Cutting an eight-site piece of the triangular lattice into fragments: lower bounds in the Hubbard model

The sites, with one orbital each, lie on a triangular grid:

   1
 2   3   4   5
       6   7
         8

The 12 nearest-neighbour bonds are 1–2–3–4–5, 6–7–8, 1–3, 3–6, 4–6, 4–7, 5–7 and 6–8. The Hamiltonian is H = −Σ tᵢⱼhᵢⱼ + U Σ nᵢ↑nᵢ↓, where hᵢⱼ = Σσ (c†ᵢσ cⱼσ + h.c.) hops along a bond. The hopping tᵢⱼ is 0.5 on 4–6, and 1 on the other bonds, with U = 8.

We bound E₀, the lowest energy of this finite lattice model with eight electrons, using interacting pieces of at most five sites.

Bounds are rounded outwards (lower ones down, upper ones up, after a tiny safety margin that can shift even round values), unless marked “about”. Gaps and percentages come from the printed numbers.

From above, the best determinant found, which breaks spin symmetry with |n↑ − n↓| up to 0.97, gives −2.025 and a Lanczos vector of spin 0 over 4900 determinants gives E₀ ≤ −2.929, with a hopping energy of −5.76. For a lower bound, put xᵢ = nᵢ − 1 and qᵢ = xᵢ²/2. Since Σxᵢ = 0, the on-site terms equal 8Σqᵢ, and any multiple μΣxᵢ can be subtracted. If H is cut into pieces, E₀ is at least the sum of their lowest eigenvalues, each taken over all electron numbers N and spins S (Anderson's bound).

Start with the bonds. Each term is shared equally among those of the 12 pieces that contain it. Here μ = 0. Like pieces share a row.

piece | how many | N, S | energy ≥
−h₁₂ + 4(q₁ + q₂) | 1 | 2, 0 | −0.82843
−h₁₃ + 4q₁ + 2q₃ | 6 | 2, 0 | −1.00001
−h₃₄ + 2(q₃ + q₄) | 4 | 2, 0 | −1.23607
−(1/2)h₄₆ + 2(q₄ + q₆) | 1 | 2, 0 | −0.41422

So E₀ ≥ −0.82843 − 6×1.00001 − 4×1.23607 − 0.41422 = −12.18699. The pieces' ground states disagree: ⟨q₄⟩ is 0.073 in {4, 6} but 0.138 in {4, 7} (the symmetry-averaged trial state has 0.048). Moving a little of a term to the piece where it contributes the higher energy raises the sum.

The next table tunes the shares, then adds a free-electron piece that spans the whole graph (its minimum is −Σ|one-electron levels|), and then lets overlapping pieces trade terms Sᵢ·Sⱼ, xᵢxⱼ and longer hops that cancel in the sum. Each entry has its own tuned μ. A piece that lies inside a larger one is dropped.

pieces | how many | sites in each | equal | tuned | free piece | trades | gap/hopping energy | seconds
bonds | 12 | 2 | −12.187 | −12.018 | −8.525 | −8.525 | 97% | 1.0
stars (a site and its neighbours) | 4 | 5 | −3.516 | −3.139 | −3.139 | −3.075 | 2.5% | 2.6
connected triples | 18 | 3 | −6.919 | −4.187 | −4.187 | −4.043 | 19% | 2.3
triangles | 5 | 3 | −4.902 | −4.249 | −4.249 | −4.236 | 23% | 0.6
connected sets of four | 24 | 4 | −6.423 | −3.502 | −3.502 | −3.369 | 7.6% | 5.5
fused triangles (joined in pairs where they share a bond) | 4 | 3–4 | −4.729 | −4.006 | −4.006 | −3.900 | 17% | 0.6

For the stars, the three steps remove 64%, 0% and 11% of the equal shares' gap. Without the free piece, the tuned bonds do worse than simply dropping U, which gives about −11.33.

Here is a whole certificate on the stars, with the shares from the column “tuned” rounded. Here μ = 0.89. Copies are images under the symmetries of H. A piece's slack is its mean in the symmetry-averaged trial state less its bound.

piece | copies | N, S | energy ≥ | slack
−(h₁₂ + h₁₃ + h₂₃) − 0.35(h₃₄ + h₃₆) − 0.09h₄₆ + 8(q₁ + q₂) + 5.24q₃ + 0.44(q₄ + q₆) − 0.89(x₁ + x₂) − 0.45x₃ − 0.17(x₄ + x₆) | 1 | 5, 1/2 | −1.042 | 0.058
−0.51h₃₄ − 0.14h₃₆ − 0.7h₄₅ − 0.19h₄₆ − 0.48h₄₇ − 0.39h₅₇ − 0.15h₆₇ + 1.38q₃ + 6.57q₄ + 4.37q₅ + 0.45q₆ + 1.01q₇ − 0.22x₃ − 0.33x₄ − 0.47x₅ − 0.13x₆ − 0.3x₇ | 2 | 6, 0 | −0.700 | 0.066
−0.3(h₄₅ + h₆₈) − 0.03h₄₆ − 0.37(h₄₇ + h₆₇) − 0.61(h₅₇ + h₇₈) + 0.54(q₄ + q₆) + 3.63(q₅ + q₈) + 5.98q₇ − 0.26(x₄ + x₆) − 0.42(x₅ + x₈) − 0.29x₇ | 1 | 5, 1/2 | −0.708 | 0.032

So E₀ ≥ −1.042 − 2×0.700 − 0.708 = −3.150. The slacks of all copies add up to 0.222, which is this certificate's gap up to rounding, and 59% of that lies in the piece on {3, 4, 5, 6, 7} and its image. The best entry in the table of all the cuts gives −3.075 ≤ E₀ ≤ −2.929.